Three qubits on a chain with XX coupling, and one mode with transverse coupling

With Pauli matrices X, Y, Z and an untruncated oscillator a, in units of a's quantum,
H = 1.5(Z₁ + Z₂) + 3Z₃ − 0.25(X₁X₂ + X₂X₃) + a†a + 0.6(X₁ − X₃)(a + a†).
Bound the ground energy E from below, by sums of squares and by constraints on the ground state's moments.

Bounds are rounded outwards (lower ones down, upper ones up). Gaps and percentages come from the printed numbers.

H is real and commutes with Z₁Z₂Z₃(−1)^(a†a). A Ritz state with up to 10 quanta gives E ≤ −6.18629568, which is S ≈ 0.169 below the uncoupled level at −6.017. Dropping the square A†A with A = 0.6(X₁ − X₃) + a leaves −0.72 + 1.5(Z₁ + Z₂) + 3Z₃ − 0.25(X₁X₂ + X₂X₃) + 0.72X₁X₃, so E ≥ −6.7905, a gap of 3.6 S.

Any other squares A†A may be dropped too, if what remains acts on the qubits alone. Letting A combine a, a† and qubit operators of the same symmetry gives −6.1934, closing 99% of that gap. Further terms in A, the best pair first, with the runners-up in brackets:
X₁X₃a and X₁X₃a†: −6.18644, 99.98% closed (in their place, the pair with X₁Z₂X₃a would reach about −6.18644 and that with Z₁Z₂a −6.18697).

Pruned and rounded, such a certificate is H = R + Σ Qᵢⱼvᵢ†vⱼ, with Q positive semidefinite and given by its lower triangle:
v = (X₁, X₃, iY₃, X₁Z₃, iY₁Z₃, iZ₁Z₂Y₃, a, a†, X₁X₃a),
Q = [0.432; −0.492, 0.608; 0.608, −0.776, 1.009; −0.034, 0.064, −0.093, 0.017; 0.398, −0.508, 0.66, −0.061, 0.434; −0.173, 0.221, −0.287, 0.027, −0.188, 0.083; 0.427, −0.347, 0.345, 0.044, 0.226, −0.098, 0.861; 0.173, −0.253, 0.345, −0.044, 0.226, −0.098, 0, 0.138; 0, 0, 0, 0, 0, 0, 0, 0, 0.001].
Expanding reproduces H's terms with oscillators, here up to adjoints:
X₁a: 0.427 + 0.173 = 0.6
X₃a: −0.347 − 0.253 = −0.6
a†a: 0.861 + 0.138 + 0.001 = 1
iY₃a: −0.345 + 0.345 = 0
X₁Z₃a: 0.044 − 0.044 = 0
iY₁Z₃a: −0.226 + 0.226 = 0
iZ₁Z₂Y₃a: 0.098 − 0.098 = 0
What remains is R = −2.721 + 1.378Z₁ + 1.5Z₂ + 1.516Z₃ − 0.25(X₁X₂ + X₂X₃) + 0.574Z₁Z₂ + 1.17X₁X₃ + 1.016Y₁Y₃ + 0.796Z₁Z₃ + 0.376X₁Z₂X₃ + 0.346Y₁Z₂Y₃ + 0.442Z₁Z₂Z₃, whose lowest eigenvalue gives E ≥ −6.209. This short version closes 96% of the first gap.

Allowing every A that is linear in the oscillator is the same as minimizing ⟨H⟩ over moments of degree 2 with all ⟨A†A⟩ ≥ 0, and gives −6.18629583. An eigenstate also has ⟨[H, O]⟩ = 0.
A ground state has ⟨O†[H, O]⟩ ≥ 0 as well, since O cannot lower its energy. One case limits the fourth moment:
O = a²: ⟨1.2(X₁a†²a − X₃a†²a) + 2a†²a²⟩ ≤ 0.

In the table O runs over the products whose commutator fits the degree, and ⟨Oᵢ†[H, Oⱼ]⟩ is a positive matrix. A row keeps the bound from a subset of its constraints if that came out higher.
constraints | moments | lower bound | gap/S | time
degree 2: squares | 103 | −6.18629583 | 8.9e-7 | 30 ms
and [H, O] | 103 | −6.18629570* | 1.2e-7 | 30 ms
and O†[H, O] | 103 | −6.18629570* | 1.2e-7 | 0.3 s
degree 4: squares alone | 251 | −6.18629583 | 8.9e-7 | 0.1 s
and O†[H, O] for O = a² | 251 | −6.18629581 | 7.7e-7 | 0.2 s
and [H, O] | 251 | −6.18629570* | 1.2e-7 | 0.2 s
and O†[H, O] | 251 | −6.18629570* | 1.2e-7 | 3 s
*Proved, but the solver was too inaccurate to tell whether these constraints give more.
Squares of degree 4 alone gain nothing, as their quartic terms cannot cancel. The solver's residuals are bounded with the ground state's ‖aᵏψ‖ ≤ 1.2ᵏ, which follows from taking those powers for O. Maximizing ⟨H⟩ under the last row's constraints gives E ≤ −6.1862949 with no trial state.

With ⟨H⟩ held below the Ritz bound, the sixth row encloses these moments of the equal mixture of ground states:
moment | first row's optimum (uncertified) | proved
⟨Z₁⟩ | −0.933 | [−0.9331, −0.9330]
⟨Z₂⟩ | −0.996 | [−0.9956, −0.9955]
⟨Z₃⟩ | −0.976 | [−0.9758, −0.9757]
⟨X₁X₂⟩ | 0.078 | [0.0780, 0.0781]
⟨X₂X₃⟩ | 0.047 | [0.0472, 0.0473]
⟨X₁a⟩ | −0.215 | [−0.2150, −0.2149]
⟨X₃a⟩ | 0.132 | [0.1320, 0.1321]
⟨a²⟩ | 0.208 | [0.2081, 0.2082]
⟨a†a⟩ | 0.082 | [0.0815, 0.0816]